Weighted clusters for a compass–Γ-type model on a four-coordinated tetragonal net, K = (1, 1), Γ = 0.5

Spins 1/2 with Pauli matrices σ = (X, Y, Z) sit on an infinite four-coordinated tetragonal net. Its 3D cell has four sites (A1 to A4), and A4(0,0,1) is A4 shifted by (0,0,1) cells. Each cell's eight bonds form two symmetry classes:
class 1, K₁ = 1: x-bonds A1–A4(0,0,1), A2–A3; y-bonds A1–A2, A3–A4 (making chains)
class 2, K₂ = 1: z-bonds A1–A2(1,0,−1), A1–A4(0,1,2), A2–A3(0,1,−1), A3–A4(−1,0,−1) (making chains)
H = Σ K σᵞᵢσᵞⱼ + Γ Σ (σᵅᵢσᵝⱼ + σᵝᵢσᵅⱼ) counts each bond once, with Γ = 0.5. Here γ is the bond's own axis, and α and β are the other two. Bound the ground-state energy per site, e.

Bounds are rounded outwards (lower ones down, upper ones up). Unless stated otherwise, gaps and percentages come from the printed numbers.

Let k₁, k₂ be the means of ⟨σᵞσᵞ⟩ over each class and g₁, g₂ those of ⟨σᵅσᵝ + σᵝσᵅ⟩ over each class. Then e = k₁ + k₂ + 0.5 g₁ + 0.5 g₂. A symmetry that permutes the bonds' axes permutes X, Y and Z with them, by a rotation that includes time reversal if the permutation is odd. One bond is diagonal in Bell states, with levels −1, −1, 0, 2. Term by term, e ≥ −2 × 1 = −2.0000.

Any state bounds e from above. These repeat a unit along the given cell vectors, perhaps with commuting or disjoint gates on top, so that interval arithmetic can evaluate them on the infinite lattice.
optimized unit | repeated by | e ≤
four unentangled spins | (1,0,0) (0,1,0) (0,0,1) | −1.3535
four spins with 8 commuting gates exp(−iθSᶻSᶻ), one a bond, in local axes | (1,0,0) (0,1,0) (0,0,1) | −1.3799
one 16-site cluster | (1,0,0) (0,1,1) (0,1,−3) | −1.3687
one 16-site cluster joined by four 4-site gates | (1,0,0) (0,1,1) (0,1,−3) | −1.3790

For Anderson's cluster bound, spread one cell's total couplings, 4 for k₁, 4 for k₂, 2 for g₁ and 2 for g₂, over the matching terms in a cluster, to make an operator W. Averaged over its symmetry copies, ⟨W⟩ = 4e in the ground state, so e ≥ λ/4 for its lowest eigenvalue λ. The weights can be tuned, and other terms added with weights that cancel over equivalent places, since neither changes that average. These are four of 28 clusters tried with tuned weights, each the best trade-off of bound and simplicity in its size range, except III, picked as a weaker contrast:
I, a class-1 bond with four of its six neighbours: A1, A4(0,0,1), A2, A3(0,0,1), A1(0,−1,−1), A4(0,1,2)
II, a class-1 bond with four of its six neighbours and two further sites: A1, A4(0,0,1), A2, A3(0,0,1), A2(1,0,−1), A3(1,0,2), A3(0,1,−1), A2(0,−1,2)
III, a class-2 bond with four of its six neighbours and two further sites: A1, A2(1,0,−1), A4(0,0,1), A3(1,0,−1), A2, A1(1,0,−1), A3, A4(1,0,0)
IV, a class-1 bond with its six neighbours and two further sites: A1, A4(0,0,1), A2, A3(0,0,1), A2(1,0,−1), A3(1,0,2), A1(0,−1,−1), A4(0,1,2), A3(0,1,−1), A2(0,−1,2)

The table has certified lower bounds on e, with the number of free weights in brackets. The gap is from a row's best bound to the best trial state's energy, relative to that energy's magnitude, 1.3799.
cluster | sites | bonds by class | equal weights | tuned weights | added pair terms | gap | seconds
I | 6 | 3+2 | −1.5486 | −1.4870 (2) | −1.4524 (16) | 5.3% | 0.1
II | 8 | 3+4 | −1.4977 | −1.4550 (4) | −1.4477 (47) | 4.9% | 1
III | 8 | 6+1 | −1.6817 | −1.5132 (4) | −1.4538 (38) | 5.4% | 1
IV | 10 | 3+6 | −1.4616 | −1.4466 (6) | not run | 4.8% | 1
On IV, tuned weights close 18% of the gap from −1.4616.

Number the sites of II from 1 to 8. Each row's terms share its weight evenly.
for | terms | equal weight | mean in a ground state of that W | tuned weight
k₁ | 1–2 | 4/3 | −0.828 | 1.82
k₁ | 1–3, 2–4 | 8/3 | −0.266 | 2.18
k₂ | 1–5, 2–6 | 2 | −0.321 | 3.32
k₂ | 3–7, 4–8 | 2 | −0.952 | 0.68
g₁ | 1–2 | 2/3 | −0.093 | 0.84
g₁ | 1–3, 2–4 | 4/3 | −0.690 | 1.16
g₂ | 1–5, 2–6 | 1 | −0.616 | 1.74
g₂ | 3–7, 4–8 | 1 | −0.032 | 0.26
Equal weights let k₂ be −0.952 on 3–7 but −0.321 on the equivalent 1–5. Tuning gives these two terms the weights 0.34 and 1.7, and both means become −0.633 in a mixture of the tuned W's lowest states. With these rounded weights, interval Cholesky factorization proves W ≥ −5.8208, so e ≥ −1.4552. The table's −1.4550 comes from a separate certificate, with the weights tuned to seven decimals.

That optimum still tells apart operators that the lattice makes equivalent. Added terms equalize the sets (a), (b) and (c) in turn, each the best of up to four tried, using five of the 43 further free weights.
set | added terms | mean just before its turn | weight
(a) | X₁Z₈, X₂Z₇ | −0.381 | 0.203
(a) | Y₃Z₆, Y₄Z₅ | −0.468 | −0.203
(b) | X₁Y₅, X₂Y₆ | −0.160 | −0.004
(b) | Y₁X₅, Y₂X₆ | −0.165 | −0.011
(b) | X₃Y₇, X₄Y₈ | 0.070 | 0.048
(b) | Y₃X₇, Y₄X₈ | −0.395 | −0.033
(c) | Y₅Z₈, Y₆Z₇ | 0.350 | 0.049
(c) | Z₆X₇, Z₅X₈ | 0.299 | −0.049
The eight earlier weights are now 1.949, 2.051, 3.265, 0.735, 1.101, 0.899, 1.586, 0.414. With this rounding, W ≥ −5.8020, so e ≥ −1.4505, a gain of 0.0047. With unrounded weights, the three steps bring 53%, 40% and 7% of the gain. The table's −1.4477 comes from a separate certificate, with all 47 free weights tuned to seven decimals.

The best lower bound is the table's entry for IV with tuned weights, whose certificate isn't printed. So −1.4466 ≤ e ≤ −1.3799, which is 0.0264 to 0.0931 below the unentangled state's −1.3535. Diagonalizing 16 sites with periods (1,0,0) (0,1,2) (0,1,−2) gives an uncertified −1.3826.
uncertified mean | optimum of cluster IV | best trial state | difference × coefficient in e
k₁ | −0.3914 | −0.3110 | 0.0804
k₂ | −0.6408 | −0.5298 | 0.1110
g₁ | −0.5318 | −0.6294 | −0.0488
g₂ | −0.2968 | −0.4489 | −0.0761
The last column adds up to 0.0665, which differs from cluster IV's gap of 0.0667 owing to rounding.

Retuning cluster II, without added terms, at other values of Γ gives these bounds, beside its uncertified means:
Γ | e ≥ | k₁ | k₂ | g₁ | g₂
−0.1 | −1.2441 | −0.41 | −0.81 | 0.20 | 0.04
0.1 | −1.2441 | −0.41 | −0.81 | −0.20 | −0.04
0.3 | −1.3195 | −0.42 | −0.75 | −0.37 | −0.16
0.7 | −1.6420 | −0.39 | −0.52 | −0.58 | −0.46
0.9 | −1.8712 | −0.35 | −0.40 | −0.64 | −0.60
1.3 | −2.4403 | −0.30 | −0.05 | −0.68 | −0.93
Used as a trial state at another Γ, the original ground state has energy e + (g₁ + g₂)(Γ − 0.5), which can't be below that row's bound. Since e ≤ −1.3799, Γ = 0.9 gives g₁ + g₂ ≥ (−1.8712 + 1.3799)/0.4 ≥ −1.229 and Γ = 0.1 gives g₁ + g₂ ≤ (−1.2441 + 1.3799)/(−0.4) ≤ −0.339.